Using the spin of an open shell in a 2-RDM bound: 5 electrons in 6 orbitals of MgS⁻ at 2.00 Å

MgS⁻, with its nuclei 2.00 Å apart along z. We keep 5 electrons in 6 localized ROHF/cc-pVTZ orbitals of the doublet, and freeze the other 24. Filled in the mean field: 1 = σ(Mg–S), 2 = πy(Mg–S). Half filled: 3 = sp(Mg). Empty: 4 = πx*(Mg–S), 5 = πy*(Mg–S), 6 = σ*(Mg–S).

H = Σ h_pq E_pq + ½ Σ (pq|rs)(E_pq E_rs − δ_qr E_ps), where E_pq = a_p†a_q + b_p†b_q, and a and b annihilate up and down electrons. Our bounds are for this finite model, defined by these rounded integrals, with h_pq = h_qp, (pq|rs) = (qp|rs) = (rs|pq) and all others zero. All energies are in millihartree.
h11 = −1972, h22 = −1429, h33 = −817, h44 = −867, h55 = −861, h66 = −913, h13 = 128, h16 = 173, h25 = 157, h36 = −147
(11|11) = 545, (11|22) = 405, (11|33) = 205, (11|44) = 260, (11|55) = 260, (11|66) = 335, (22|22) = 400, (22|33) = 172, (22|44) = 222, (22|55) = 236, (22|66) = 281, (33|33) = 275, (33|44) = 224, (33|55) = 224, (33|66) = 200, (44|44) = 249, (44|55) = 223, (44|66) = 228, (55|55) = 249, (55|66) = 228, (66|66) = 258
(12|12) = 64, (13|13) = 16, (14|14) = 11, (15|15) = 11, (16|16) = 48, (23|23) = 3, (24|24) = 4, (25|25) = 37, (26|26) = 17, (34|34) = 32, (35|35) = 32, (36|36) = 20, (45|45) = 13, (46|46) = 22, (56|56) = 22
(11|13) = −64, (11|16) = −77, (11|25) = −53, (11|36) = 48, (22|13) = −40, (22|16) = −54, (22|25) = −69, (22|36) = 38, (33|13) = 12, (33|16) = 5, (33|25) = 14, (33|36) = −23, (44|13) = −1, (44|16) = 1, (44|25) = −2, (44|36) = 10, (55|13) = −1, (55|16) = 1, (55|25) = 2, (55|36) = 10, (66|13) = −22, (66|16) = −23, (66|25) = −18, (66|36) = 23
(12|15) = −8, (12|23) = −4, (12|26) = −2, (12|35) = 12, (12|56) = 25, (13|16) = 21, (13|25) = 14, (13|36) = −11, (14|34) = 10, (14|46) = 5, (15|23) = 3, (15|26) = 11, (15|35) = 10, (15|56) = 5, (16|25) = 30, (16|36) = −9, (23|26) = 4, (23|35) = 5, (23|56) = 1, (24|45) = 2, (25|36) = −9, (26|35) = 7, (26|56) = 8, (34|46) = 14, (35|56) = 14

How cheaply can we narrow the window on the energy E of the lowest doublet, and how much comes from its spin alone? The variational 2-RDM (two-electron reduced density matrix) lower bound, or bootstrap, is a semidefinite program. Its unknowns are the one- and two-body moments (expectation values), and it minimizes ⟨H⟩ under conditions that the true state meets. The moments that it finds, the minimizer, need not be those of any state. They can be taken real, and averaged over spin rotations and the changes of orbitals' signs that leave H unchanged. For an open shell, averaging over rotations makes the program smaller but the bound weaker. We start with the sum rules ⟨N⟩ = 5, ⟨E_pq N⟩ = 5⟨E_pq⟩ and ⟨S²⟩ = ¾, and with ⟨O†O⟩ ≥ 0 for every O that removes two electrons (the P condition), adds two (Q) or moves one (G). Our plan from the start is to take the state with Sz = S in place of the average over rotations. In the first step we compare that with some cheap conditions, and then we set a target for the gap. At each later step we try further conditions, going on to larger ones, up to a limit, if none gains much. We shortlist them by their results, and from that list keep the cheapest that meets the target, or else the cheapest that gains at least half as much as the best.

For orbital 1, say, α1 = a1†a1, β1 = b1†b1, α1′ = 1 − α1, n1 = E11, m1 = 2 − n1, q1 = n1 − 1, S1 is its spin, and z1, s1 and d1 project on zero, single and double occupation. A configuration lists the number of electrons in each orbital. The upper bound comes from a trial state, here the lowest doublet eigenvector, at −4457.247. Its main configurations, with their weights rounded down, are 221000 98.2%, 201020 0.48%, 211010 0.36%, 111011 0.31%, 210011 0.17%, 021002 0.10%. Numbers are computed in floating point unless they are called proved. Proved bounds are rounded outwards. Unproved energies and gains can be off by 1 in their last digit, as we round them so that they add up. Working uses the printed numbers, an expectation value given without working uses the unrounded moments, and a 0 may be a small number rounded.

Step 1. P, Q and G give −4459.486, which leaves a gap of 2.239. We show a few of the moments, rounded, in units of 10⁻⁴. We mostly pick ones that differ a lot from the trial state's, or that a test below depends on.
moment | meaning | trial state | minimizer
d6 | σ*(Mg–S) doubly occupied | 17 | 34
m2 | holes in πy(Mg–S) | 206 | 318
z1 | σ(Mg–S) empty | 15 | 33
q3n6 | excess electrons in sp(Mg) times electrons in σ*(Mg–S) | −17 | −68
S2·S3 | spin correlation of πy(Mg–S) and sp(Mg) | −26 | 7
S3·S6 | spin correlation of sp(Mg) and σ*(Mg–S) | −5 | −24
E61² | a pair from σ(Mg–S) to σ*(Mg–S) | −651 | −921
Against the trial state, the minimizer changes the terms of H that move no electrons by +2.79. Among the others, it saves most on moving a pair from σ(Mg–S) to σ*(Mg–S) (−1.30), then a pair from πy(Mg–S) to πy*(Mg–S) (−0.84), then an electron from σ(Mg–S) to σ*(Mg–S) (−0.46).

In this step we search separately for inequalities that involve the total spin, and reserve up to two numbered tests for them, even if other kinds of test promise more. To find the other numbered tests, we scan thousands of simple inequalities and equations at the minimizer, and pick a few that it breaks, favouring short ones with a large estimated gain.

(1) Let T = S1 + S6, the spin of σ(Mg–S) and σ*(Mg–S), and R = S − T. They must couple to spin ½, so T·S = ½(S² + T² − R²) is 0 if T² = 0, and otherwise has these ranges: T² = ¾, −¼ to ¾; T² = 2, −½ to 1. So T² + 3 T·S ≥ 0.
⟨T²⟩ = ⟨¾ s1 + ¾ s6 + 2 S1·S6⟩ = ¾(30) + ¾(44) + 2(−13) = 29.5
⟨T·R⟩ = ⟨S1·S2 + S1·S3 + S1·S4 + S1·S5 + S2·S6 + S3·S6 + S4·S6 + S5·S6⟩ = −19 + (−10) + 0 + 7 + (−18) + (−24) + (−1) + (−6) = −71
With T·S = T² + T·R, ⟨T² + 3 T·S⟩ = ⟨4 T² + 3 T·R⟩ = 4(29.5) + 3(−71) = −95, which is impossible. The trial state gives 123. Mixing in 95/218 ≈ 44% of the trial state would repair it, so alone it can close at most that much of the gap.

(2) While σ*(Mg–S) holds one electron, the other orbitals have spin 0 or 1, to make ½ in all. Then S6·S = ½(S² + S6² − (S − S6)²) is ¾ or −¼. So S6·S ≥ −¼ s6.
⟨S6·S⟩ = ⟨¾ s6 + S1·S6 + S2·S6 + S3·S6 + S4·S6 + S5·S6⟩ = ¾(44) + (−13) + (−18) + (−24) + (−1) + (−6) = −29
⟨¼ s6 + S6·S⟩ = ¼(44) + (−29) = −18, which is impossible. The trial state gives 26. So alone it can close at most 18/44 ≈ 41% of the gap.

(3) X = q3 + n6, the electrons in sp(Mg) and σ*(Mg–S) less 1, takes integer values, so X² ≥ X.
⟨X⟩ = ⟨q3 + n6⟩ = 33 + 112 = 145
⟨X²⟩ = ⟨1 + n6 − s3 + 2 d6 + 2 q3n6⟩ = 10000 + 112 − 9953 + 2(34) + 2(−68) = 91
⟨½X(X − 1)⟩ = ½(91) − ½(145) = −27, which is impossible. The trial state gives 25.4. So alone it can close at most 27/52.4 ≈ 52% of the gap.

Erdahl's T1 condition is ⟨O†O + OO†⟩ ≥ 0 for any sum O of products of three annihilators. The three-body terms cancel. T2 is like T1, but for products of a creator followed by two annihilators. Braces limit O to some orbitals. Three sets in braces give the orbitals for each of O's three factors. Doublet or quartet limits O to that spin.
A condition's cost is its number of Lagrange multipliers: one for an equation or inequality, and r(r + 1)/2 for each spin block with r rows, which makes 2034 for P, Q and G. Its least eigenvalue is that of its matrix at the current minimizer, in the moments' units, with a row for each distinct product of operators. Its gain is the rise in the bound when we add it and solve again.
Instead of averaging over rotations, we can take the member |ψ⟩ of the multiplet with Sz = S. Its up and down moments are then separate unknowns, the sum rules say that N↑ − 3, N↓ − 2 and S₊ = Σ a_p†b_p annihilate it, and each block has one change in Sz instead of one spin.
To search for good orbitals for a type of condition, we estimate the gains of many choices, solve with up to three of the most promising, and list the best. Other candidates may just take the orbitals of a numbered test. In all we solve with 17 conditions, and list 11.
condition | cost | least eigenvalue | gain
(2) alone | 1 | – | 0.014
(3) alone | 1 | – | 0.053
(1) alone | 1 | – | 0.037
(2) for every choice of orbitals | 6 | – | 0.021
(3) for every choice of orbitals | 15 | – | 0.053
(1) for every choice of orbitals | 15 | – | 0.037
T2 on {1,3,6} | 423 | −26 | 0.202
T1 on {5,6}{1,2,3,5}{1,2,3,6} | 573 | −35 | 0.790
T1 on {1,2,3,5,6} | 875 | −37 | 0.982
quartet T2 on {1,2,3,5,6} | 1275 | −22 | 1.074
P, Q and G for Sz = S | 5772 | – | 1.427
Taking Sz = S gains most in this table, but we put a low cap on the others' cost. Adding all of T1 instead would gain 1.304 at a cost of 2695. As planned, we take Sz = S from now on, and the gap falls to 0.812. We set a target of 0.1.

Step 2.
moment | meaning | trial state | minimizer
n4 | electrons in πx*(Mg–S) | 7 | 31
q3n5 | excess electrons in sp(Mg) times electrons in πy*(Mg–S) | −17 | −47
α2 − β2 | spin density of πy(Mg–S) | −21 | −7
α3 − β3 | spin density of sp(Mg) | 9937 | 9916
E61² | a pair from σ(Mg–S) to σ*(Mg–S) | −651 | −782

The negative eigenvalues of the whole T1 matrix, over spin orbitals, add up to −258 in those units, with most weight on products of the orbitals 126 (16%), 345 (9%), 136 (6%) and 356 (5%). Those of T2 add up to −1330, led by 5†16 (4%), 2†35 (4%), 5†26 (4%) and 3†12 (3%).

(4) X = α3 + α4 + α5 − 1 takes integer values, so X(X − 1) ≥ 0.
⟨½X(X − 1)⟩ = ⟨1 − α3 − α4 − α5 + α3α4 + α3α5 + α4α5⟩ = 10000 − 9948 − 20 − 132 + 0 + 87 + 7 = −6, which is impossible. The trial state gives 6.5.

(5) In a doublet, the spins of σ(Mg–S) and πy(Mg–S) are correlated equally along every axis, since S1·S2 − 3 S1z S2z has spin 2, which can't couple ½ to ½.
⟨S1·S2 − 3 S1z S2z⟩ = ⟨−½ α1′α2′ + ½ β1′α2′ + ½ α1′β2′ − a1†b2†b1a2 − ½ β1′β2′⟩ = −½(4) + ½(18) + ½(14) − 10 − ½(21) = −6.5, which is impossible.

T2′ extends T2 by letting each of its two squares add its own single annihilators, on any of the same orbitals, to O. Spin-resolved P, Q and G count only the part of O|ψ⟩ whose spin equals its Sz = M ≥ 0. With O′ = [S₊, O] and O″ = [S₊, O′], its squared norm is ⟨O†O⟩ − ⟨O′†O′⟩/(2M + 2) + ⟨O″†O″⟩/(2(2M + 2)(2M + 3)). The quadrupole sum rules say that all two-body operators of spin 2 have zero expectation in a doublet.
We solve with 13 conditions, and list 9.
condition | cost | least eigenvalue | gain
(4) for every choice of orbitals | 20 | – | 0.015
quadrupole sum rules | 120 | – | 0.126
T2′ on {1,6}†{6}{1,3} | 362 | −4.1 | 0.015
T1 on {1,2,3,6} | 620 | −10 | 0.112
spin-resolved Q | 786 | −3.5 | 0.012
spin-resolved P | 786 | −6.2 | 0.041
T2 on {1,3,6}†{5}{1,3,6} | 846 | −8.7 | 0.051
T1 on {2,5}{1,2,6}{1,2,3,5} | 1422 | −12 | 0.394
spin-resolved G | 3294 | −10 | 0.208
We keep T1 on {2,5}{1,2,6}{1,2,3,5}, and the gap falls to 0.418.

Step 3. The unit is now 10⁻⁵.
moment | meaning | trial state | minimizer
n4 | electrons in πx*(Mg–S) | 71 | 245
α2 − β2 | spin density of πy(Mg–S) | −205 | −94
α3 − β3 | spin density of sp(Mg) | 99366 | 99210
E31 | an electron from σ(Mg–S) to sp(Mg) | 835 | 1022
E61² | a pair from σ(Mg–S) to σ*(Mg–S) | −6508 | −6999

The negative eigenvalues of T1 add up to −839, led by 124 (11%), 136 (7%), 146 (6%) and 114 (6%). Those of T2 add up to −6024, led by 5†24 (4%), 6†14 (3%), 2†15 (3%) and 3†16 (3%).

(6) This tests the amplitude for moving an electron from σ(Mg–S) to sp(Mg) with the T1 operators u = a3b4a5, v = a1b4a5 and w = b2a3a4, writing (u,v) for ⟨u†v + vu†⟩.
(u,u) = ⟨α3β4α5 + α3′β4′α5′⟩ = ⟨1 − α3 − β4 − α5 + α3β4 + α3α5 + β4α5⟩ = 100000 − 99519 − 111 − 1280 + 17 + 912 + 10 = 29
(v,v) = ⟨α1β4α5 + α1′β4′α5′⟩ = ⟨α1′ − α1′β4 − α1′α5 + β4α5⟩ = 327 − 51 − 94 + 10 = 192
(w,w) = ⟨β2α3α4 + β2′α3′α4′⟩ = ⟨β2′ − β2′α3 − β2′α4 + α3α4⟩ = 1085 − 785 − 93 + 12 = 219
(u,v) = ⟨−a3†a1 + a3†a1β4 + a3†a1α5⟩ = −123 + (−21) + 8 = −136
(u,w) = ⟨−a5†b4†b2a4⟩ = 19
(v,w) = 0
For O = 8u + 5v − w, (O,O) = 64(29) + 25(192) + 219 + 80(−136) − 16(19) − 10(0) = −4309, which is impossible. The trial state gives 1524. So alone it can close at most 4309/5833 ≈ 74% of the gap.

The Brillouin conditions are ⟨[H, E_pq]⟩ = 0, which holds in any eigenstate.
We solve with 13 conditions, and list 10.
condition | cost | least eigenvalue | gain
(6) alone | 1 | – | 0.015
(6) with any coefficients | 6 | −49 | 0.016
Brillouin conditions | 15 | – | 0.000
quadrupole sum rules | 120 | – | 0.053
T1 on {4}{2,5}{1,3,6} | 384 | −67 | 0.073
T1 on {1,3,4,6} | 620 | −53 | 0.015
spin-resolved Q | 786 | −20 | 0.009
spin-resolved P | 786 | −16 | 0.012
T2 on {1,3,6} | 1422 | −60 | 0.014
spin-resolved G | 3294 | −39 | 0.092
We keep the quadrupole sum rules, and the gap falls to 0.365.

Step 4.
moment | meaning | trial state | minimizer
d4 | πx*(Mg–S) doubly occupied | 36 | 98
n4 | electrons in πx*(Mg–S) | 71 | 217
α2 − β2 | spin density of πy(Mg–S) | −205 | −90
α3 − β3 | spin density of sp(Mg) | 99366 | 99225
E41E43 | electrons from σ(Mg–S) to πx*(Mg–S) and from sp(Mg) to πx*(Mg–S) | −1644 | −2542
Against the trial state, the minimizer changes the terms of H that move no electrons by +0.69. Among the others, it saves most on moving two electrons from σ(Mg–S) and sp(Mg) to πx*(Mg–S) (−0.18), then a pair from σ(Mg–S) to σ*(Mg–S) (−0.18), then an electron from sp(Mg) to σ*(Mg–S) (−0.14).

The negative eigenvalues of T1 add up to −638, led by 124 (11%), 146 (8%), 114 (7%) and 136 (6%). Those of T2 add up to −4984, led by 5†24 (4%), 6†14 (3%), 3†16 (3%) and 2†15 (3%).

(7) X = β4 + α5 − α4 takes integer values, so X(X − 1) ≥ 0.
⟨½X(X − 1)⟩ = ⟨α4 − α4β4 − α4α5 + β4α5⟩ = 116 − 98 − 60 + 8 = −34, which is impossible. The trial state gives 0.

(8) The spin of πy(Mg–S) can couple to πx*(Mg–S) only while that holds one electron, and S2·S4 is −¾ in a singlet and ¼ in a triplet. So S2·S4 ≥ −¾ s4.
⟨¾ s4 + S2·S4⟩ = ¾(22) + (−35) = −18.5, which is impossible. The trial state gives 0.

We can ask that a few orbitals have a positive reduced density matrix, with only the electron numbers and spins that the other orbitals can complete. Its higher moments are new unknowns, shared with any other condition on those orbitals.
We solve with 17 conditions, and list 12. From a long list like this one we also drop some at random, but never the best of all.
condition | cost | least eigenvalue | gain
(7) alone | 1 | – | 0.011
density matrix of {4,5} | 26 | – | 0.011
(8) for every choice of orbitals | 30 | – | 0.005
T1 on {1,2,3} | 92 | 92 | 0.000
T2 on {4}†{4}{2,3,5,6} | 176 | −42 | 0.019
density matrix of {1,3,6} | 218 | – | 0.055
T1 on {4}{2,5}{1,3,6} | 384 | −50 | 0.053
spin-resolved P | 786 | −12 | 0.012
spin-resolved Q | 786 | −15 | 0.015
T2′ on {4}†{2,4,5}{3,4,6} | 1332 | −42 | 0.020
T1 on {1,2,3,5,6} | 2660 | −41 | 0.110
spin-resolved G | 3294 | −29 | 0.078
We keep the density matrix of {1,3,6}, and the gap falls to 0.310.

Step 5.
moment | meaning | trial state | minimizer
d4 | πx*(Mg–S) doubly occupied | 36 | 89
m2n4 | holes in πy(Mg–S) times electrons in πx*(Mg–S) | 7 | 266
α2 − β2 | spin density of πy(Mg–S) | −205 | −92
α3 − β3 | spin density of sp(Mg) | 99366 | 99270
E61² | a pair from σ(Mg–S) to σ*(Mg–S) | −6508 | −6808

The negative eigenvalues of T1 add up to −537, led by 124 (12%), 136 (8%), 224 (8%) and 146 (5%). Those of T2 add up to −3969, led by 5†24 (4%), 6†14 (3%), 6†24 (3%) and 2†15 (3%).

(9) W = S2·S4 − S4·S6 vanishes unless πx*(Mg–S) has an unpaired electron. If only orbital 2 has one too, W ≥ −¾, and if only 6 has, W ≥ −¼. If both have, W is 0 in the quartet and ±½√3 in the doublets. So, rounding down, W ≥ −⅞ s4.
⟨⅞ s4 + S2·S4 − S4·S6⟩ = ⅞(13) + (−29) − 17 ≈ −35, which is impossible. The trial state gives 0.

We solve with 13 conditions, and list 12.
condition | cost | least eigenvalue | gain
(9) alone | 1 | – | 0.010
Brillouin conditions | 15 | – | 0.000
T2 on {4}†{4}{3,5,6} | 102 | −41 | 0.017
density matrix of {2,4,6} | 218 | – | 0.021
T2′ on {4}†{4}{3,5,6} | 318 | −41 | 0.017
T1 on {1,2,4,5} | 620 | −27 | 0.011
spin-resolved P | 786 | −5.7 | 0.005
spin-resolved Q | 786 | −13 | 0.014
spin-resolved G | 3294 | −21 | 0.061
T2 on {1,2,3,5} | 8432 | −38 | 0.021
all of T1 | 8610 | −50 | 0.178
T2 on {3,4,6}†{3,4,6}{1,3,4,5,6} | 8946 | −43 | 0.036
We keep all of T1, and the gap falls to 0.132.

Step 6.
moment | meaning | trial state | minimizer
n4 | electrons in πx*(Mg–S) | 71 | 129
m2n4 | holes in πy(Mg–S) times electrons in πx*(Mg–S) | 7 | 139
α2 − β2 | spin density of πy(Mg–S) | −205 | −148
α3 − β3 | spin density of sp(Mg) | 99366 | 99310
E61E52 | electrons from σ(Mg–S) to σ*(Mg–S) and from πy(Mg–S) to πy*(Mg–S) | −10104 | −10225

The whole T1 matrix has hardly any negative part. The negative eigenvalues of T2 add up to −933, led by 5†24 (8%), 2†15 (5%), 5†25 (4%) and 5†26 (4%).

We solve with 10 conditions, and list 9.
condition | cost | least eigenvalue | gain
Brillouin conditions | 15 | – | 0.000
spin-resolved Q | 786 | −4.9 | 0.005
spin-resolved P | 786 | −4.1 | 0.004
density matrices of {1,4,6}, {2,4,6}, {3,4,6} and {4,5,6} | 872 | – | 0.005
T1 on {1,2,3,4,5} | 2660 | 3.3 | 0.000
spin-resolved G | 3294 | −5.6 | 0.023
T2′ on {1,2,3,5,6}†{1,6}{3,5,6} | 8840 | −8.6 | 0.005
T2 on {1,2,3,5}†{1,2,5,6}{1,3,5,6} | 19196 | −19 | 0.036
T2′ on {1,2,3,6}†{1,2,3,6}{1,2,5,6} | 21946 | −30 | 0.056
We keep T2 on {1,2,3,5}†{1,2,5,6}{1,3,5,6}, and the gap falls to 0.096.

That meets the target. All three spin-resolved conditions and the quadrupole sum rules, in place of our additions, would leave 0.485. Leaving out each addition in turn would lose 0.000, 0.015, 0.004, 0.049 and 0.036. So T1 on {2,5}{1,2,6}{1,2,3,5}, the costliest that the target can spare, could now be dropped, which would save 1422 and leave a gap of 0.096. For comparison, P, Q and G for Sz = S would leave 0.185 with all of T1 at a cost of 8610, or 0.003 with all of T2′ at a cost of 109632.

For the conditions that we kept, the Lagrange multipliers write H as a constant plus terms with nonnegative expectation values (a sum-of-squares certificate, too long to print). Rounding them and the trial state, checking in exact arithmetic and rounding the result outwards proves −4457.343 ≤ E ≤ −4457.246.
Evaluating the certificate in the trial state shows where the remaining gap is, rounded so as to add up: 0.006 in P, 0.008 in Q, 0.038 in G, 0.001 in the density matrix of {1,3,6}, 0.024 in all of T1 and 0.019 in T2 on {1,2,3,5}†{1,2,5,6}{1,3,5,6}. The other conditions have under 0.001 each.